A four-state model of the dipole moment μ_z of cyanate, bounded by hand

Cyanate, NCO⁻, is linear, in the order N–C–O along z. It has N–C = 1.19 Å and C–O = 1.23 Å. Take the Coulomb Hamiltonian Ĥ of 6 electrons (16 more are frozen) in 9 orbitals: 7σ² 2π⁴ of Hartree–Fock (RHF) in aug-cc-pVDZ, and the span of their 6 most occupied MP2 natural virtuals. A is the dipole moment μ_z, Σqz over all charges q, about the centre of nuclear charge (in D).

Keep only the RHF determinant Φ and the normalized parts 2π² → 3π² of ĤΦ, 2π → 3π of AΦ and 7σ 2π → 3π 8σ of ĤΦ. In that order, rounding defines a finite model. With rows separated by semicolons, the energy above Φ's, in 0.01 Eh, is
H = [0, 25, 0, 21; 25, 134, 2, 24; 0, 2, 76, 2; 21, 24, 2, 181],
and A = 1.511 + 0.1B, with
B = [0, 0, 65, 0; 0, 14, 79, 0; 65, 79, 7, 1; 0, 0, 1, 12].
Enclose ⟨B⟩ in the lowest eigenvector ψ of H, whose eigenvalue is E₀. Bounds are rounded outwards.

The bounds on s² and 2sΔ, and the second proof's energy U, are rounded up before they are used. Widths and the percentage come from the printed numbers.

Without its first row and column, H has Gershgorin discs that start at 134 − 2 − 24 = 108, 76 − 2 − 2 = 72 and 181 − 24 − 2 = 155. By interlacing, its second eigenvalue is at least β = 72. The discs of B give −138 ≤ B ≤ 152. A trial vector with mean energy U and variance σ² is within an angle of ψ whose sine s obeys s² ≤ σ²/(σ² + (β − U)²). If B has mean b and variance Δ² in it, splitting ψ along and across it gives b − 2sΔ − s²(b + 138) ≤ ⟨B⟩ ≤ b + 2sΔ + s²(152 − b).

Φ itself has U = b = 0, σ² = 25² + 21² = 1066 and Δ² = 65² = 4225. So s² ≤ 1066/(1066 + 72²) ≈ 0.171, 2sΔ ≤ 53.8, and ⟨B⟩ lies in [−78, 80].

First-order perturbation theory gives (1, −25/134, 0/76, −21/181), and 20 times that rounds to v = (20, −4, 0, −2). Then v·v = 420, Hv = (−142, −84, −12, −38) and Bv = (0, −56, 982, −24), so U = −2428/420 ≈ −5.7810, σ² = 28808/420 − U² ≈ 35.171, b = 272/420 ≈ 0.648 and Δ² = 968036/420 − b² ≈ 2304. So s² ≤ 35.171/(35.171 + 77.781²) ≈ 0.00578, 2sΔ ≤ 7.30, and ⟨B⟩ lies in [−8, 9].

Correcting each entry but the first by its residual over H_ii − U gives (20, −4 + 107.1/139.8, 12/81.8, −2 + 49.6/186.8), and 5 times that rounds to v = (100, −16, 1, −9). Then v·v = 10338, Hv = (−589, 142, 26, 89) and Bv = (65, −145, 5234, −107), so U = −61947/10338 ≈ −5.992165, σ² = 375682/10338 − U² ≈ 0.43387, b = 15017/10338 ≈ 1.453 and Δ² = 27431455/10338 − b² ≈ 2651. So s² ≤ 0.43387/(0.43387 + 77.992²) ≈ 7.14×10⁻⁵, 2sΔ ≤ 0.871, and ⟨B⟩ lies in [0.5, 2.4].

A second proof needs no gap. If H + λB − L is positive, its mean in ψ gives λ⟨B⟩ ≥ L − E₀ ≥ L − U, with U = −5.9921 from the last v. Each L is just under the lowest eigenvalue of H + λB, found numerically, at the best of 12 round λ of each sign. For λ = 0.01 and L = −5.9876 that matrix is [5.9876, 25, 0.65, 21; 25, 140.1276, 2.79, 24; 0.65, 2.79, 82.0576, 2.01; 21, 24, 2.01, 187.1076]. Eliminating from the last row up, exactly but shown rounded, leaves [3.63067, 22.30636, 0.42441; 22.30636, 137.04916, 2.53218; 0.42441, 2.53218, 82.03601], then [3.62847, 22.29326; 22.29326, 136.971], and finally 3.62847 − 22.29326²/136.971 ≈ 4×10⁻⁵. All pivots are positive, so ⟨B⟩ ≥ (−5.9876 + 5.9921)/0.01 = 0.45.

For λ = −0.01 and L = −6.0093 that matrix is [6.0093, 25, −0.65, 21; 25, 139.8693, 1.21, 24; −0.65, 1.21, 81.9393, 1.99; 21, 24, 1.99, 186.8893]. Eliminating from the last row up, exactly but shown rounded, leaves [3.64961, 22.30322, −0.87361; 22.30322, 136.78726, 0.95445; −0.87361, 0.95445, 81.91811], then [3.6403, 22.3134; 22.3134, 136.77614], and finally 3.6403 − 22.3134²/136.77614 ≈ 0.0001. All pivots are positive, so ⟨B⟩ ≤ (−6.0093 + 5.9921)/(−0.01) = 1.72.

The second proof's interval is 1.5 times narrower than the first proof's best. Together they put ⟨B⟩ in [0.5, 1.72], and this model's ⟨A⟩ in [1.561, 1.683] D. Diagonalization (uncertified) gives E₀ = −5.9952, a second eigenvalue of 75.9 against β = 72, and ⟨B⟩ = 1.081, of whose size the width is 113%. With all ¹A₁ states of these orbitals, ⟨A⟩ would be 1.67; the bounds cover neither the truncation nor the rounding.